Is Seidl's plan optimal for three particles with a Gaussian repulsion?

On a continuous line, the unit cells from x = 0 to 7 have constant densities ρ = A 0.15, B 0.15, C 0.2, D 0.3, E 0.65, F 0.95, G 0.6. Pairs at distance d repel with w = exp(−d²/25). V is the least mean repulsion of any plan, a joint distribution of the 3 positions with density ρ.

Bounds on V are rounded outwards (lower ones down, upper ones up), and percentages come from the printed numbers. Numbers after “at least” are rounded down, and those after “within” up, as is the constant κ.

With ∫xρ = 13.9 and ∫x²ρ = 72.800, the mean d² of a pair is at most (72.800 − 193.21/3) ≈ 8.397, which would need a fixed centre of mass. As w is falling and convex in d², V ≥ 2.144.

The running totals of ρ are 0.15, 0.3, 0.5, 0.8, 1.45, 2.4, 3. Seidl's plan puts particles where they reach t, t + 1 and t + 2, for t uniform in (0, 1), moving linearly through
t | positions | repulsion, at the unrounded positions
0 | 0, 4.31, 5.58 | 1.701
0.15 | 1, 4.54, 5.74 | 1.958
0.3 | 2, 4.77, 5.89 | 2.232
0.4 | 2.5, 4.92, 6 | 2.358
0.45 | 2.75, 5, 6.08 | 2.412
0.5 | 3, 5.05, 6.17 | 2.466
0.8 | 4, 5.37, 6.67 | 2.615
1 | 4.31, 5.58, 7 | 2.608
Integrating over t gives V ≤ 2.344252. The plan would be optimal if w were convex in d, but w is concave below d ≈ 3.54. The tangent at d = 5.61 stays under w down to 0, and using it on that stretch makes w convex and gives V ≥ 2.095780. The two differ because neighbours come within 1.08.

A plan on cell centres becomes a continuous one, with the same distances, when all particles slide together across their cells. This one gives V ≤ 2.320:
probability | cells | d | repulsion, rounded
0.15 | AFF | 5, 5, 0 | 0.368 + 0.368 + 1.000 = 1.736
0.15 | BFF | 4, 4, 0 | 0.527 + 0.527 + 1.000 = 2.054
0.05 | CFF | 3, 3, 0 | 0.698 + 0.698 + 1.000 = 2.396
0.15 | CFG | 3, 4, 1 | 0.698 + 0.527 + 0.961 = 2.186
0.25 | DEG | 1, 3, 2 | 0.961 + 0.698 + 0.852 = 2.511
0.05 | DFF | 2, 2, 0 | 0.852 + 0.852 + 1.000 = 2.704
0.2 | EEG | 0, 2, 2 | 1.000 + 0.852 + 0.852 = 2.704

For a lower bound, take any plan and round each coordinate up or down at random, independently and without bias, to a mesh of spacing h. That adds a variance of h²/6 on average, so if w″ ≤ κ the repulsion rises by at most κh²/6 for each pair, or κh²/2 in all. Here w″ peaks at d² = 37.5, and κ = 0.0358 suffices. Whatever the plan, each cell's weight goes equally to its ends, giving node occupations m. So for any potential u on the nodes, the rounded plan costs at least the mesh bound, Σmu + min(repulsion − Σu), minimized over all their configurations. For h = 1, with an optimal u rounded:
x = 0, 1, 2, 3, 4, 5, 6, 7: m = 0.075, 0.15, 0.175, 0.25, 0.475, 0.8, 0.775, 0.3; u = 0, 0.29, 0.616, 0.945, 1.208, 1.307, 1.181, 0.902
Rounded down, Σmu is 3.1928 and the minimum is −0.9235, with particles at 2, 6 and 6.

Finer meshes, with upper bounds from sliding plans across cells of side h (the best of which stands for V in gap/V), give
h | nodes | mesh bound | κh²/2, rounded up | V ≥ | V ≤ | gap/V | time
1 | 8 | 2.269 | 0.018 | 2.251 | 2.320 | 3.0% | <0.01 s
1/2 | 15 | 2.2892 | 0.0045 | 2.2847 | 2.3022 | 0.76% | <0.01 s
1/4 | 29 | 2.2944 | 0.0012 | 2.2932 | 2.2978 | 0.20% | 0.01 s
1/8 | 57 | 2.29585 | 0.00028 | 2.29557 | 2.29670 | 0.049% | 0.04 s
1/16 | 113 | 2.296214 | 0.000070 | 2.296144 | 2.296422 | 0.012% | 0.2 s
1/32 | 225 | 2.296304 | 0.000018 | 2.296286 | 2.296357 | 0.0031% | 1 s

In the finest mesh plan, particles can coincide, and the centre of mass has variance 0.18, against 0.47 in Seidl's. A particle's mean distance to its nearest neighbour, by its cell, is (uncertified)
cell | A | B | C | D | E | F | G
Seidl's plan | 3.92 | 3.15 | 2.42 | 1.71 | 1.21 | 1.21 | 1.24
mesh plan | 4.88 | 4.02 | 2.73 | 1.27 | 0.52 | 0.50 | 1.74

The best of these bounds are 2.296286 ≤ V ≤ 2.296357, so Seidl's plan is too high by at least 2.0%. Changing the range in w = exp(−d²/s), and taking the better of the mesh h = 1/16 and the bounds from Seidl's plan:
s | V ≥ | V ≤ | Seidl's plan | which is
2.25 | 0.73080008 | 0.73200432 | 0.73203890 | too high by at least 0.0047%
9 | 1.6608 | 1.6615 | 1.6974 | too high by at least 2.1%
64 | 2.6684 | 2.6686 | 2.7042 | too high by at least 1.3%
225 | 2.8940 | 2.8942 | 2.9095 | too high by at least 0.52%